Low levels of an attractive power law in two dimensions, bounded by tangent power laws

In the continuum in two dimensions, H = −∇² + V(r) (ħ = 1, mass ½), with V(r) = −1/r^(5/4). A level (n,ℓ) has n radial nodes and angular momentum ℓ. Bound (0,0), (0,1), (0,2), (1,1), (0,3), (1,2), (0,4), (2,1) and (1,3), with errors relative to each level's binding energy.

Bounds are rounded outwards (lower ones down, upper ones up). Errors and gaps come from the printed numbers.

Here V′ = 1.25/r^(9/4) is positive, and V″ = −2.8125/r^(13/4). If V is a convex function of h(r), each tangent c + a h lies below V and bounds every level from below, by min–max. Concavity gives upper bounds. Any contact radius t is valid. The tables round the best t, and give the tangent's a and c, the level in the potential a h, and the bound that results. Errors are measured from the middle of the node count's intervals, in the last table.

For h = −1/r, rV″ + 2V′ = −0.3125/r^(9/4) is negative, so V is concave in h. Then a = 1.25/t^(1/4) and c = 0.25/t^(5/4). The Coulomb levels give E ≤ c − 0.25a²/N², with N = n + ℓ + 0.5. This is best where t³V′ = 1.25t^(3/4) equals 2N².
level | N | t | a | c | level of a h | upper | error
(0,0) | 0.5 | 0.29 | 1.703376 | 1.175 | −2.901 | −1.72 | 44%
(0,1) | 1.5 | 5.5 | 0.81624 | 0.02968 | −0.07403 | −0.0443 | 15%
(0,2) | 2.5 | 22 | 0.57717 | 0.005247 | −0.013325 | −0.00807 | 9.0%
(1,1) | 2.5 | 22 | 0.5772 | 0.00525 | −0.01333 | −0.0080 | 29%
(0,3) | 3.5 | 53 | 0.46328 | 0.001748 | −0.004380 | −0.00263 | 6.5%
(1,2) | 3.5 | 53 | 0.46328 | 0.001748 | −0.004380 | −0.00263 | 20%
(0,4) | 4.5 | 103 | 0.39237 | 0.0007619 | −0.0019007 | −0.001138 | 5.0%
(2,1) | 3.5 | 53 | 0.46328 | 0.001748 | −0.004380 | −0.00263 | 34%
(1,3) | 4.5 | 103 | 0.3924 | 0.000762 | −0.001901 | −0.00113 | 16%

For h = −1/r^(3/2), rV″ + 5V′/2 = 0.3125/r^(9/4) is positive, so V is convex in h. Then a = 5t^(1/4)/6 and c = −1/(6t^(5/4)). By scaling, E ≥ c + ε a⁴, where ε is a node-count bound for −∇² − 1/r^(3/2).
level | ε | t | a | c | level of a h | lower | error
(0,0) | −88.35 | 0.094 | 0.46142 | −3.202 | −4.005 | −7.21 | 136%
(0,1) | −0.017801 | 4.1 | 1.1858 | −0.02857 | −0.03520 | −0.0638 | 22%
(0,2) | −0.00062845 | 18.2 | 1.7212 | −0.004434 | −0.005516 | −0.00995 | 12%
(1,1) | −0.0017443 | 11.6 | 1.538 | −0.00779 | −0.00976 | −0.0176 | 56%
(0,3) | −0.000074616 | 47 | 2.182 | −0.001354 | −0.001691 | −0.00305 | 8.5%
(1,2) | −0.00014243 | 35 | 2.027 | −0.001958 | −0.002404 | −0.00437 | 33%
(0,4) | −0.000015549 | 94 | 2.5948 | −0.0005694 | −0.0007049 | −0.001275 | 6.4%
(2,1) | −0.00034461 | 24 | 1.8445 | −0.003138 | −0.003989 | −0.00713 | 78%
(1,3) | −0.00002495 | 77 | 2.4685 | −0.000731 | −0.000926 | −0.00166 | 23%

A validated node count gives the true levels. They are shown with the gap between the best bounds above and the uncertified mean radius:
level | E between | envelope gap | ⟨r⟩
(0,0) | −3.053 and −3.052 | 180% | 0.481
(0,1) | −0.05211 and −0.05210 | 37% | 7.07
(0,2) | −0.008873 and −0.008872 | 21% | 25.4
(1,1) | −0.01128 and −0.01127 | 85% | 26.2
(0,3) | −0.002812 and −0.002811 | 15% | 59.6
(1,2) | −0.003287 and −0.003286 | 53% | 64.6
(0,4) | −0.0011984 and −0.0011983 | 11% | 114
(2,1) | −0.004009 and −0.004008 | 112% | 61.3
(1,3) | −0.001346 and −0.001345 | 39% | 124

Of the eight steps between these levels in order of energy, the envelopes prove (0,0) < (0,1), (0,1) < (1,1), (0,2) < (2,1) and (0,3) < (1,3).